Keeping one direction of a positive remainder for a well between two plateaus

A particle on the line has H = −d²/dx² + V with V = (1/4) tanh³x + 12 tanh²x + (1/4) tanh x (ħ²/2m = 1). E₀ is its lowest energy. Compare V with a solvable potential, then improve that bound by the Cauchy–Schwarz inequality.

Bounds are rounded outwards (lower ones down, upper ones up). Percentages come from the rounded numbers as printed.

Put t = tanh x ∈ (−1, 1), so that t′ = 1 − t² and V = t³/4 + 12t² + t/4, which tends to 23/2 on the left and 25/2 on the right.

With the Rosen–Morse potential V₀ = 12t², H₀ has levels eₙ = 12 − (3 − n)² while 3 − n > 0, and a continuum from 12. It has φ = sech³x at energy e₀ = 3 and a gap Δ = 5 above it. The remainder P = V − V₀ + 1/2 is nonnegative,
  V − V₀ + 1/2 = t³/4 + t/4 + 1/2 = (t + 1)[(1/4)(t − 1/2)² + 7/16] ≥ 0
and dropping it gives E₀ ≥ 3 − 1/2 = 5/2.

Keep instead P ≥ |Pφ⟩⟨Pφ|/⟨P⟩ and H₀ ≥ e₀ + Δ(1 − |φ⟩⟨φ|). Their sum exceeds e₀ by at least the lower eigenvalue δ of a 2 × 2 matrix on the span of φ and Pφ, with trace Δ + ⟨P²⟩/⟨P⟩ and determinant Δ⟨P⟩. Averaging over the normalized φ², (n + 6)⟨tⁿ⁺¹⟩ = n⟨tⁿ⁻¹⟩, so ⟨t⟩ = 0, ⟨t²⟩ = 1/7, ⟨t³⟩ = 0, ⟨t⁴⟩ = 1/21 and ⟨t⁶⟩ = 5/231. Then
  ⟨P⟩ = ⟨t³/4 + t/4 + 1/2⟩ = 1/2
  ⟨P²⟩ = ⟨t⁶/16 + t⁴/8 + t³/4 + t²/16 + t/4 + 1/4⟩ = 5/3696 + 1/168 + 1/112 + 1/4 = 41/154
  trace = 5 + (41/154)/(1/2) = 426/77 and determinant = 5/2
so E₀ ≥ 5/2 + δ = 5/2 + 213/77 − √((213/77)² − 5/2) > 2.99642. From above, φ itself gives E₀ ≤ 5/2 + 1/2 = 3.

Take ψ = (1 − t/20)φ with φ = sech³x, so that ψ′/φ = t²/5 − 3t − 1/20. With ⟨t⁵⟩ = 0 as well,
  norm = ⟨t²/400 − t/10 + 1⟩ = 1/2800 + 1 = 2801/2800
  kinetic = ⟨t⁴/25 − 6t³/5 + 449t²/50 + 3t/10 + 1/400⟩ = 1/525 + 449/350 + 1/400 = 10813/8400
  potential = ⟨t⁵/1600 + t⁴/200 − 1519t³/1600 + 479t²/40 + t/4⟩ = 1/4200 + 479/280 = 3593/2100
and E₀ ≤ (10813/8400 + 3593/2100)/(2801/2800) = 8395/2801 < 2.99715.

So 2.99642 ≤ E₀ ≤ 2.99715, a gap of 0.024% of the zero-point energy (3.00). Numerically (uncertified) E₀ ≈ 2.996774. On the same scale the lower bounds 2.50000 and 2.99642 miss it by 17% and 0.012%, and the upper bounds 3.00000 and 2.99715 by 0.11% and 0.013%. The projection recovers 99.9% of what dropping P lost.